Ising model on the two-leg ladder: how to share the energy among clusters

The infinite two-leg ladder consists of the integer points (x, y) with y = 0 or 1, with metric R² = x² + y². Each site has a spin σ = ±1, and H = Σ J σᵢσⱼ, counting each pair once, with couplings labelled by symmetry class.

class | R² | example | pairs per site
1 | 1 | (0,0) to (1,0) | 1
1′ | 1 | (0,0) to (0,1) | 1/2
3 | 4 | (0,0) to (2,0) | 1

Bound the ground-state energy per site, E₀, for (J₁, J₁′, J₃) = (12, 7, 6), (−4, −2, 3) and (10, 5, 8).

With spatial averages C = ⟨σᵢσⱼ⟩, the energy per site is E = J₁C₁ + (1/2)J₁′C₁′ + J₃C₃. If a cluster's energy ε averages to E over its symmetry images, then E₀ ≥ min ε. Equal shares divide each coefficient by the number of such terms in the cluster. Optimized shares, from a linear program, move weight between terms that are congruent under the lattice's symmetries. Consistent marginals also allow differences of congruent products that are not in H, which average to zero too. Every bound is checked exactly on all states. The clusters need not be nested, and a site's letter also stands for its value.

sites | cluster | terms in C₁, C₁′, C₃ | states up to symmetry
4 | a (−1,0), b (0,0), c (1,0), d (0,1) | 2, 1, 1 | 12
6 | a (0,0), b (1,0), c (2,0), d (0,1), e (1,1), f (2,1) | 4, 3, 2 | 24
8 | a (−1,0), b (0,0), c (1,0), d (2,0), e (−1,1), f (0,1), g (1,1), k (2,1) | 6, 4, 4 | 76
10 | a (−1,0), b (0,0), c (1,0), d (2,0), e (3,0), f (−1,1), g (0,1), k (1,1), l (2,1), m (3,1) | 8, 5, 6 | 288
12 | a (−2,0), b (−1,0), c (0,0), d (1,0), e (2,0), f (3,0), g (−2,1), k (−1,1), l (0,1), m (1,1), o (2,1), p (3,1) | 10, 6, 8 | 1072

The 4-site cluster can be checked by hand. The table below lists its states up to symmetry and a flip of all spins, with their sums of the terms in C₁, C₁′, C₃, and their energies.
For (12, 7, 6), equal shares for (C₁, C₁′, C₃) are (6, 7/2, 6), which gives ε₁ ≥ −19/2.
For (−4, −2, 3), equal shares are (−2, −1, 3), which gives ε₂ ≥ −4.
For (10, 5, 8), equal shares are (5, 5/2, 8), which gives ε₃ ≥ −21/2.

abcd | sums of its terms | 2ε₁ | ε₂ | 2ε₃
++++ | 2, 1, 1 | 43 | −2 | 41
+++− | 2, −1, 1 | 29 | 0 | 31
++−+ | 0, 1, −1 | −5 | −4 | −11
++−− | 0, −1, −1 | −19 | −2 | −21
+−++ | −2, −1, 1 | −19 | 8 | −9
+−+− | −2, 1, 1 | −5 | 6 | 1

For (12, 7, 6), take σ = −1 only where x + y ≡ 0 mod 2 (4-site cell). Its moments (C₁, C₁′, C₃) are (−1, −1, 1), so E₀ ≤ −19/2. The table gives a lowest state of each cluster under equal shares, and its lower bounds. Gaps, in brackets, are relative to the ordering energy (a uniformly random configuration’s energy minus this one’s), 19/2. Consistent marginals gain nothing over optimized shares on these clusters. An entry “same” repeats the bound to its left.

sites | lowest state | equal | optimized
4 | ++−− | −19/2 | same
6 | ++−−−+ | −19/2 | same
8 | +−−+−++− | −27/2 (42%) | −19/2
10 | +−++−−+−−+ | −23/2 (21%) | −19/2
12 | +−−++−−++−−+ | −119/10 (25%) | −19/2

So E₀ = −19/2. On 8 sites equal shares pick +−−+−++−, which, averaged over the cluster's symmetries, gives ⟨bc⟩ = 1 but ⟨ab⟩ = −1, although these are congruent.

For (−4, −2, 3), take σ = −1 only where x ≡ 0, 1 mod 4 (8-site cell). Its moments are (0, 1, −1), so E₀ ≤ −4. Gaps, in brackets, are relative to the ordering energy, 4. Consistent marginals gain nothing over optimized shares on these clusters.

sites | lowest state | equal | optimized
4 | ++−+ | −4 | same
6 | ++−++− | −4 | same
8 | ++−−++−− | −16/3 (33%) | −4
10 | +++−−+++−− | −4 | same
12 | ++−−++++−−++ | −24/5 (20%) | −4

So E₀ = −4.

For (10, 5, 8), take σ = −1 only where x + 2y ≡ 0, 1 mod 4 (8-site cell). Its moments are (0, −1, −1), so E₀ ≤ −21/2. Gaps, in brackets, are relative to the ordering energy, 21/2. Consistent marginals gain nothing over optimized shares on these clusters.

sites | lowest state | equal | optimized
4 | ++−− | −21/2 | same
6 | ++−−−+ | −21/2 | same
8 | +−−+−++− | −83/6 (32%) | −21/2
10 | ++−−+−−++− | −21/2 | same
12 | +−−++−−++−−+ | −25/2 (19%) | −21/2

So E₀ = −21/2.

The linear programs for the two largest clusters took 0.1 s on 10 sites and 0.7 s on 12 sites.